An atom without the Pauli principle: 16 bosons around a charge 32

In atomic units and in the continuum, 16 bosons of unit mass around a fixed charge 32 have H = Σ (pᵢ²/2 − 32/rᵢ) + Σ 1/rᵢⱼ, with 120 pairs. Bound the lowest energy E.

Final and intermediate bounds are rounded outwards (lower ones down, upper ones up). Gaps and percentages come from the printed numbers.

1. No repulsion. All 16 can be in 1s, so E ≥ −16·32²/2 = −8192.

2. Pair projections. Let Pᵢ project particle i on e^(−32r), outside which its energy is at least −128. Two particles in e^(−32r) have ⟨r₁₂⟩ = 35/512, so by Cauchy–Schwarz 1/rᵢⱼ ≥ (512/35)PᵢPⱼ. With n = Σ Pᵢ,
H ≥ −2048 − 384n + (256/35)n(n − 1).
Raising n lowers this while n < 105/4, so the worst n is 16: E ≥ −2048 − 6144 + 12288/7 = −45056/7 ≥ −6437.

3. Hulthén screening. With v = δ/(e^(δr) − 1), 16 bosons in the potential −32v have at least S = −8(32 − δ/2)² = −8192 + 256δ − 2δ². A cloud with potential Q(1/r − v) turns p²/2 − 32/r into Q/32 of the screened operator plus 1 − Q/32 of the bare one, and each is filled separately. The kernel w = 1/r − v has a positive Fourier transform (Mathieu's inequality), and w(0) = δ/2. So the w-energy of 16 unit charges and a central −Q, self-energies included, isn't negative: Σ 1/rᵢⱼ ≥ QΣ w(rᵢ) − (16 + Q²)δ/4. The rows show the best Q from a scan of integers, and a few others.
Q = 8: E ≥ (1/4)S − (3/4)·8192 − (16/4 + 64/4)δ ≥ −8192 + 44δ − 0.5δ², at least −7224 for δ = 44.
Q = 11: E ≥ (11/32)S − (21/32)·8192 − (16/4 + 121/4)δ ≥ −8192 + 53.75δ − 0.6875δ², at least −7142 for δ = 39.
Q = 16: E ≥ (1/2)S − (1/2)·8192 − (16/4 + 256/4)δ ≥ −8192 + 60δ − δ², at least −7292 for δ = 30.

4. Onsager's inequality with a fitted potential. The kernel (1 − e^(−μr))/r < 1/r is positive definite, and completing its square about a potential u(r)/r with u(0) = 0 gives Σ 1/rᵢⱼ ≥ Σ u(rᵢ)/rᵢ − ½∫(u′² + u″²/μ²)dr − 8μ. Choose a positive orbital φ with the cusp 32, and read off the Φ = u/r that makes it the ground state of p²/2 − 32/r + Φ. The rows are at and near φ's optimized power.
For φ = y^0.3·e^(−26r) with y = 1/(1 + 20r), the level is −338 and Φ = 276y + 78y². Then u′ = 198y² + 156y³, u″ = −20(396y³ + 468y⁴) and dr = −dy/(20y²), so
∫u′² = (198²/3 + 198·78 + 0.8·78²)/20 ≤ 1669, ∫u″² = 20·(0.8·198² + 4·198·78 + 36·78²/7) ≤ 2489000,
and μ = 70 gives E ≥ −16·338 − 1669/2 − 2489000/(2·70²) − 560 ≥ −7057.
For φ = y^0.7·e^(−23.6r) with y = 1/(1 + 12r), the level is −278.48 and Φ = 299.04y + 85.68y². Then u′ = 213.36y² + 171.36y³, u″ = −12(426.72y³ + 514.08y⁴) and dr = −dy/(12y²), so
∫u′² = (213.36²/3 + 213.36·85.68 + 0.8·85.68²)/12 ≤ 3278, ∫u″² = 12·(0.8·213.36² + 4·213.36·85.68 + 36·85.68²/7) ≤ 1768000,
and μ = 60 gives E ≥ −16·278.48 − 3278/2 − 1768000/(2·60²) − 480 ≥ −6821.
For φ = y·e^(−23r) with y = 1/(1 + 9r), the level is −264.5 and Φ = 288y + 81y². Then u′ = 207y² + 162y³, u″ = −9(414y³ + 486y⁴) and dr = −dy/(9y²), so
∫u′² = (207²/3 + 207·81 + 0.8·81²)/9 ≤ 4034, ∫u″² = 9·(0.8·207² + 4·207·81 + 36·81²/7) ≤ 1216000,
and μ = 50 gives E ≥ −16·264.5 − 4034/2 − 1216000/(2·50²) − 400 ≥ −6893.

5. A trial state. All 16 in e^(−ζr), where ⟨1/r₁₂⟩ = 5ζ/8, have ⟨H⟩ = 8ζ² − 512ζ + 75ζ. At ζ = 437/16, E ≤ −16·(437/16)²/2 = −190969/32 ≤ −5967.

Result: −6437 ≤ E ≤ −5967. Relative to the trial energy's rise above step 1, 2225, the gaps are 21.1% (pair projections), 52.8% (Onsager, Hulthén cloud) and 38.4% (Onsager, fitted orbital). The best product state has −5993 (uncertified), 444 above the lower bound and 26 below the upper. For the power 0.7, the terms in μ come to about 726, or 85.0% of that bound's gap of 854.

Second case. 16 bosons of unit mass around a fixed charge 48 have H = Σ (pᵢ²/2 − 48/rᵢ) + Σ 1/rᵢⱼ, with 120 pairs.

1. No repulsion. All 16 can be in 1s, so E ≥ −16·48²/2 = −18432.

2. Pair projections. Let Pᵢ project particle i on e^(−48r), outside which its energy is at least −288. Two particles in e^(−48r) have ⟨r₁₂⟩ = 35/768, so by Cauchy–Schwarz 1/rᵢⱼ ≥ (768/35)PᵢPⱼ. With n = Σ Pᵢ,
H ≥ −4608 − 864n + (384/35)n(n − 1).
Raising n lowers this while n < 315/8, so the worst n is 16: E ≥ −4608 − 13824 + 18432/7 = −110592/7 ≥ −15799.

3. Onsager's inequality with a fitted potential. The kernel (1 − e^(−μr))/r < 1/r is positive definite, and completing its square about a potential u(r)/r with u(0) = 0 gives Σ 1/rᵢⱼ ≥ Σ u(rᵢ)/rᵢ − ½∫(u′² + u″²/μ²)dr − 8μ.
For φ = y^0.2·e^(−42r) with y = 1/(1 + 30r), the level is −882 and Φ = 432y + 108y². Then u′ = 324y² + 216y³, u″ = −30(648y³ + 648y⁴) and dr = −dy/(30y²), so
∫u′² = (324²/3 + 324·108 + 0.8·108²)/30 ≤ 2644, ∫u″² = 30·(0.8·324² + 4·324·108 + 36·108²/7) ≤ 8519000,
and μ = 100 gives E ≥ −16·882 − 2644/2 − 8519000/(2·100²) − 800 ≥ −16660.
For φ = y^0.4·e^(−40r) with y = 1/(1 + 20r), the level is −800 and Φ = 480y + 112y². Then u′ = 368y² + 224y³, u″ = −20(736y³ + 672y⁴) and dr = −dy/(20y²), so
∫u′² = (368²/3 + 368·112 + 0.8·112²)/20 ≤ 4820, ∫u″² = 20·(0.8·368² + 4·368·112 + 36·112²/7) ≤ 6755000,
and μ = 90 gives E ≥ −16·800 − 4820/2 − 6755000/(2·90²) − 720 ≥ −16347.
For φ = y^0.8·e^(−39.2r) with y = 1/(1 + 11r), the level is −768.32 and Φ = 441.76y + 87.12y². Then u′ = 354.64y² + 174.24y³, u″ = −11(709.28y³ + 522.72y⁴) and dr = −dy/(11y²), so
∫u′² = (354.64²/3 + 354.64·87.12 + 0.8·87.12²)/11 ≤ 7172, ∫u″² = 11·(0.8·354.64² + 4·354.64·87.12 + 36·87.12²/7) ≤ 2896000,
and μ = 70 gives E ≥ −16·768.32 − 7172/2 − 2896000/(2·70²) − 560 ≥ −16735.

4. A trial state. All 16 in e^(−ζr), where ⟨1/r₁₂⟩ = 5ζ/8, have ⟨H⟩ = 8ζ² − 768ζ + 75ζ. At ζ = 693/16, E ≤ −16·(693/16)²/2 = −480249/32 ≤ −15007.

Result: −15799 ≤ E ≤ −15007. Relative to the trial energy's rise above step 1, 3425, the gaps are 23.1% (pair projections) and 39.1% (Onsager, fitted orbital). The best product state has −15033 (uncertified). For the power 0.4, the terms in μ come to about 1137, or 84.9% of that bound's gap of 1340.

Third case. 16 bosons of unit mass around a fixed charge 96 have H = Σ (pᵢ²/2 − 96/rᵢ) + Σ 1/rᵢⱼ, with 120 pairs.

1. No repulsion. All 16 can be in 1s, so E ≥ −16·96²/2 ≥ −73730.

2. Pair projections. Let Pᵢ project particle i on e^(−96r), outside which its energy is at least −1152. Two particles in e^(−96r) have ⟨r₁₂⟩ = 35/1536, so by Cauchy–Schwarz 1/rᵢⱼ ≥ (1536/35)PᵢPⱼ. With n = Σ Pᵢ,
H ≥ −18432 − 3456n + (768/35)n(n − 1).
Raising n lowers this while n < 315/4, so the worst n is 16: E ≥ −18432 − 55296 + 36864/7 = −479232/7 ≥ −68470.

3. Onsager's inequality with a fitted potential. The kernel (1 − e^(−μr))/r < 1/r is positive definite, and completing its square about a potential u(r)/r with u(0) = 0 gives Σ 1/rᵢⱼ ≥ Σ u(rᵢ)/rᵢ − ½∫(u′² + u″²/μ²)dr − 8μ.
For φ = y^0.1·e^(−90r) with y = 1/(1 + 60r), the level is −4050 and Φ = 900y + 198y². Then u′ = 702y² + 396y³, u″ = −60(1404y³ + 1188y⁴) and dr = −dy/(60y²), so
∫u′² = (702²/3 + 702·198 + 0.8·198²)/60 ≤ 5578, ∫u″² = 60·(0.8·702² + 4·702·198 + 36·198²/7) ≤ 69120000,
and μ = 200 gives E ≥ −16·4050 − 5578/2 − 69120000/(2·200²) − 1600 ≥ −70060.
For φ = y^0.2·e^(−88r) with y = 1/(1 + 40r), the level is −3872 and Φ = 1024y + 192y². Then u′ = 832y² + 384y³, u″ = −40(1664y³ + 1152y⁴) and dr = −dy/(40y²), so
∫u′² = (832²/3 + 832·192 + 0.8·192²)/40 ≤ 10500, ∫u″² = 40·(0.8·832² + 4·832·192 + 36·192²/7) ≤ 55300000,
and μ = 200 gives E ≥ −16·3872 − 10500/2 − 55300000/(2·200²) − 1600 ≥ −69500.
For φ = y^0.4·e^(−88r) with y = 1/(1 + 20r), the level is −3872 and Φ = 864y + 112y². Then u′ = 752y² + 224y³, u″ = −20(1504y³ + 672y⁴) and dr = −dy/(20y²), so
∫u′² = (752²/3 + 752·112 + 0.8·112²)/20 ≤ 14140, ∫u″² = 20·(0.8·752² + 4·752·112 + 36·112²/7) ≤ 17080000,
and μ = 130 gives E ≥ −16·3872 − 14140/2 − 17080000/(2·130²) − 1040 ≥ −70570.

4. A trial state. All 16 in e^(−ζr), where ⟨1/r₁₂⟩ = 5ζ/8, have ⟨H⟩ = 8ζ² − 1536ζ + 75ζ. At ζ = 1461/16, E ≤ −16·(1461/16)²/2 ≤ −66700.

Result: −68470 ≤ E ≤ −66700. Relative to the trial energy's rise above step 1, 7030, the gaps are 25.2% (pair projections) and 39.8% (Onsager, fitted orbital). The best product state has −66730 (uncertified). For the power 0.2, the terms in μ come to about 2290, or 81.8% of that bound's gap of 2800.